Which solvable potential comes closest to a charge screened by a Gaussian cloud?

In the continuum in three dimensions, H = −½∇² + V(r) in atomic units, with V(r) = −erfc(0.02r)/r. With n radial nodes, bound the levels (n = 0, ℓ = 3), (n = 1, ℓ = 2), (n = 2, ℓ = 1) and (n = 3, ℓ = 0) by pointwise comparison with solvable potentials. Errors, in brackets, are relative to the binding energy.

Bounds are rounded outwards (lower ones down, upper ones up). Errors and the gap come from the printed numbers.

Let U be V plus the centrifugal term. If U − W ≥ c everywhere, min–max puts each level above c plus W's level, and U − W ≤ c puts it below. Each c is proved in interval arithmetic, for rounded parameters. Only some of the forms tried are listed. On each side the last is the best, leaving aside any that barely improves on a simpler one. Errors are measured from the middle of the node count's interval.

For n = 0, ℓ = 3, U = −erfc(0.02r)/r + 6/r², and a validated node count gives −0.0097420 < E < −0.0097419.
- The Eckart form, W = ½[s(s − 1)α²/sinh²(αr) − bα coth(αr)], has the level ½[−b²/(2n + 2s)² − α²(n + s)²] if b > 2α(n + s)². With α = 0.03, s = 4 and b = 2.09: W = 0.0054/sinh²(0.03r) − 0.03135 coth(0.03r) and U − W ≥ 0.031276, tightest at r ≈ 15. Adding ½[−(2.09/8)² − 0.12²] ≈ −0.041326 gives E ≥ −0.01005 (3.2%).
- The Coulomb form, W = ½[s(s − 1)/r² − b/r], has the level ½[−b²/(2n + 2s)²]. With s = 4 and b = 1.95: W = 6/r² − 0.975/r and U − W ≤ 0.02026, tightest at r ≈ 16. Adding ½[−(1.95/8)²] ≈ −0.029707 gives E ≤ −0.00944 (3.1%).
- Eckart, with α = 0.023, s = 4.04 and b = 2.08: W = 0.0032484832/sinh²(0.023r) − 0.02392 coth(0.023r) and U − W ≤ 0.0277614, tightest at r ≈ 10. Adding ½[−(2.08/8.08)² − 0.09292²] ≈ −0.0374511 gives E ≤ −0.009689 (0.54%).
- From above, the search found no gain from moving s away from 4 in the Coulomb form.
The gap is 3.7%. This is how far the two best curves lie from U:
r | 8.1 | 12 | 18 | 25 | 34
probability inside r | 2% | 14% | 50% | 84% | 98%
Eckart, below | 0.000960 | 0.000100 | 0.000089 | 0.000517 | 0.001036
Eckart, above | 0.000040 | 0.000008 | 0.000034 | 0.000065 | 0.000227

For n = 1, ℓ = 2, U = −erfc(0.02r)/r + 3/r², and a validated node count gives −0.0101378 < E < −0.0101377.
- Eckart, with α = 0.028, s = 3 and b = 2.07: W = 0.002352/sinh²(0.028r) − 0.02898 coth(0.028r) and U − W ≥ 0.02898, tightest at r ≈ 14 and ∞. Adding ½[−(2.07/8)² − 0.112²] ≈ −0.039748 gives E ≥ −0.01077 (6.2%).
- Coulomb, with s = 3 and b = 1.95: W = 3/r² − 0.975/r and U − W ≤ 0.02026, tightest at r ≈ 16. Adding ½[−(1.95/8)²] ≈ −0.029707 gives E ≤ −0.00944 (6.9%).
- Eckart, with α = 0.022, s = 3.01 and b = 2.03: W = 0.0014641242/sinh²(0.022r) − 0.02233 coth(0.022r) and U − W ≤ 0.0258539, tightest at r ≈ 3.9 and 25. Adding ½[−(2.03/8.02)² − 0.08822²] ≈ −0.0359255 gives E ≤ −0.010071 (0.66%).

For n = 2, ℓ = 1, U = −erfc(0.02r)/r + 1/r², and a validated node count gives −0.010394 < E < −0.010393.
- Eckart, with α = 0.027, s = 2 and b = 2.06: W = 0.000729/sinh²(0.027r) − 0.02781 coth(0.027r) and U − W ≥ 0.02781, tightest at r ≈ 13 and ∞. Adding ½[−(2.06/8)² − 0.108²] ≈ −0.038985 gives E ≥ −0.01118 (7.6%).
- Coulomb, with s = 2 and b = 1.95: W = 1/r² − 0.975/r and U − W ≤ 0.02026, tightest at r ≈ 16. Adding ½[−(1.95/8)²] ≈ −0.029707 gives E ≤ −0.00944 (9.2%).
- Eckart, with α = 0.021, s = 2.01 and b = 2.02: W = 0.00044763705/sinh²(0.021r) − 0.02121 coth(0.021r) and U − W ≤ 0.024985, tightest at r ≈ 24. Adding ½[−(2.02/8.02)² − 0.08421²] ≈ −0.03526499 gives E ≤ −0.01027 (1.2%).

For n = 3, ℓ = 0, U = −erfc(0.02r)/r, and a validated node count gives −0.010519 < E < −0.010518.
- Eckart, with α = 0.027, s = 1 and b = 2.07: W = −0.027945 coth(0.027r) and U − W ≥ 0.027945, tightest at r ≈ 15 and ∞. Adding ½[−(2.07/8)² − 0.108²] ≈ −0.039308 gives E ≥ −0.01137 (8.1%).
- Coulomb, with s = 1 and b = 1.95: W = −0.975/r and U − W ≤ 0.02026, tightest at r ≈ 16. Adding ½[−(1.95/8)²] ≈ −0.02971 gives E ≤ −0.0094 (11%).
- Eckart, with α = 0.02, s = 1 and b = 2: W = −0.02 coth(0.02r) and U − W ≤ 0.024101, tightest at r ≈ 24. Adding ½[−(2/8)² − 0.08²] ≈ −0.034450 gives E ≤ −0.01034 (1.7%).

By these comparisons, the step from (n = 3, ℓ = 0) up to (n = 2, ℓ = 1) is between −0.0009 and 0.0011, which leaves their order open.